16 spin-½ electrons on Haldane's sphere at 2l = 11 with V₀ and V₁ repulsion, total spin 3

N = 16 spin-½ electrons share the 12 orbitals of one Landau level on a sphere, a finite shell with l = 11/2. That is the value 2l = (3/4) N − 1 of the singlet ν = 4/3 state. With n_m the number of pairs of angular momentum 2l − m (spin triplets for odd m, singlets otherwise), and Haldane's pseudopotentials V_m as coefficients,
H = n₀ + 0.5 n₁.
Bound the lowest energy E with total spin S = 3.

Bounds are rounded outwards (lower ones down, upper ones up), and the certificate's constant down. Gaps come from the printed numbers.

The 12 numbers n_m ≥ 0 sum to 120, of which S(S + 1)/2 + 3N(N − 2)/8 = 90 are triplets. Spread evenly over the pair states they give 23.164, the mean energy of all 9,009 states with S = S_z = 3. The best S = 3 vector in 520 occupation states (0.1 s) gives E ≤ 21.175. Gaps to the upper bound are given as shares of the 1.989 gained below that mean.

Minimizing ⟨H⟩ over mean n_m, under conditions that every state obeys, bounds E from below. The rank-k density multipole has the square G_k = 16 + 2 Σ R_k(m) n_m ≥ 0, where the 6j symbol in R_k(m) = 12(−1)^m{11/2 11/2 11−m; 11/2 11/2 k} makes it a polynomial in x = (11 − m)(12 − m)/71.5 − 1: R₁ = x, R₂ = (429 x² + 6 x − 143)/280. The spin density gives G′_k = 48 + 2 (Σ_triplet − 3 Σ_singlet) R_k n_m ≥ 0. The eight holes form h_m = n_m − (1/3) w_m ≥ 0 pairs in a channel of w_m states, so n₀ ≥ 23/3, n₁ ≥ 21, n₂ ≥ 19/3 and so on.
The G_k with k ≤ 1 leave the bound at the trivial 0.
With G₁ and G₂ alone, the minimum 10.151 has n₁ = 670/33, n₂ = 30, n₃ ≈ 42.70 and n₁₁ ≈ 26.99, where R₂ ≈ −0.055, −0.403, −0.510, 1.000 and G₁ = G₂ = 0.
With G₁, …, G₃ alone, the minimum 17.013 has n₀ ≈ 17.01, n₂ ≈ 12.99, n₃ ≈ 58.21, n₇ ≈ 15.11 and n₉ ≈ 16.68, where R₃ ≈ 0.363, −0.393, −0.049, 0.176, −0.532 and G₁ = G₂ = G₃ = 0.
With G₁, …, G₆ alone, the minimum 17.082 has n₀ ≈ 17.08, n₂ ≈ 12.92, n₃ ≈ 57.84, n₇ ≈ 19.21, n₉ ≈ 7.01 and n₁₁ ≈ 5.94, where R₆ ≈ 0.025, 0.388, −0.275, −0.087, −0.259, 1.000 and G₁ = G₂ = G₃ = G₆ = 0.
With G₁, …, G₈ alone, the minimum 17.615 has n₀ ≈ 11.29, n₁ ≈ 12.65, n₂ ≈ 18.71, n₃ ≈ 34.91, n₅ ≈ 10.93, n₇ ≈ 20.03 and n₉ ≈ 11.48, where R₈ ≈ 0.001, −0.016, 0.083, −0.241, −0.275, 0.395, −0.510 and G₁ = G₂ = G₃ = G₇ = G₈ = 0.
Each row gives the bound, and the multipole that its minimum violates most (relative to its constant term), both from unrounded n_m.
conditions | E ≥ | gap | worst multipole | time
G_k, k ≤ 1 | 0.000 | 1065% | G₂ = −100 | <1 ms
G_k, k ≤ 2 | 10.151 | 554% | G₃ = −83 | <1 ms
G_k, k ≤ 3 | 17.013 | 209% | G′₁ = −110 | <1 ms
G_k, k ≤ 4 | 17.013 | 209% | G′₁ = −110 | <1 ms
G_k, k ≤ 5 | 17.013 | 209% | G′₁ = −110 | 1 ms
G_k, k ≤ 6 | 17.082 | 206% | G₇ = −40 | 1 ms
G_k, k ≤ 8 | 17.615 | 179% | G′₁ = −83 | 2 ms
G_k, k ≤ 10 | 17.865 | 166% | G′₁ = −84 | 2 ms
G_k, k ≤ 11 | 18.401 | 139% | G′₁ = −41 | 2 ms
all G_k, G′_k | 19.087 | 105% | all ≥ 0 | 4 ms
+ holes | 19.870 | 66% | all ≥ 0 | 5 ms

A rounded certificate for the full linear program subtracts
0.30922 G₁ + 0.25409 G₂ + 0.09553 G₃ + 0.01947 G₆ + 0.01172 G₇ + 0.00058 G₈ + 0.20923 h₄ + 0.17924 h₆ + 0.18783 h₈ + 0.18446 h₁₀ + 0.1855 (triplets − 90)
from H, leaving the constant 7.971333 and pair energies ≥ 0.099149. So E ≥ 120·0.099149 + 7.971333 ≥ 19.869. The best trial state's excess of 1.306 over that sits, by unrounded values, in G₃ (34%), G₂ (22%), h₄ (13%), G₁ (8%), G₆ (7%) and h₆ (5%), with the other 11% in smaller terms. The unrounded certificate, which isn't printed, proves the stronger 19.870.

For cubic O, O†O + OO† has no three-body part, so it constrains the n_m too. Its positivity for O = a†a†a† (T1: 28 blocks up to 4×4, 30 ms) leaves the bound as it is. Adding O = a†a†a (T2: 33 blocks up to 12×12, 0.1 s) gives 20.536 (gap 32%). In all, 20.536 ≤ E ≤ 21.175, with the lower bound from the run with T2, whose own certificate isn't printed.

The mean n_m for m ≤ 9 at each optimum, and the structure factor from all the unrounded n_m (uncertified):
m | x | spread evenly | linear program | + T1, T2 | best trial
0 | 0.85 | 8.85 | 8.48 | 7.67 | 8.01
1 | 0.54 | 28.64 | 22.79 | 25.74 | 26.32
2 | 0.26 | 7.31 | 9.52 | 9.62 | 8.33
3 | 0.01 | 23.18 | 31.07 | 25.42 | 24.84
4 | −0.22 | 5.77 | 5.00 | 5.33 | 5.79
5 | −0.41 | 17.73 | 13.51 | 17.34 | 18.08
6 | −0.58 | 4.23 | 3.67 | 3.67 | 4.06
7 | −0.72 | 12.27 | 12.27 | 12.71 | 12.38
8 | −0.83 | 2.69 | 2.33 | 2.58 | 2.64
9 | −0.92 | 6.82 | 9.21 | 7.38 | 7.00
G_k/16 for k = 1, …, 11, linear program: 0, 0, 0, 1.11, 1.00, 0, 0, 0, 0.51, 0.26, 0.09.
+ T1, T2: 0.00, 0.04, 0.15, 0.56, 0.58, 0.32, 0.24, 0.22, 0.25, 0.21, 0.20.
Best trial: 0.02, 0.07, 0.29, 0.49, 0.42, 0.31, 0.25, 0.22, 0.24, 0.24, 0.24.

The same conditions, spin by spin:
S | E ≥ | E ≤
0 | 20.047 | 20.292
1 | 20.121 | 20.557
2 | 20.274 | 20.872
3 | 20.536 | 21.175
4 | 21.140 | 21.667
The ground state must have S = 0, 1 or 2. A Zeeman term −B S_z forces S = 4 when B > 1.131, and can't when 0 ≤ B < 0.212.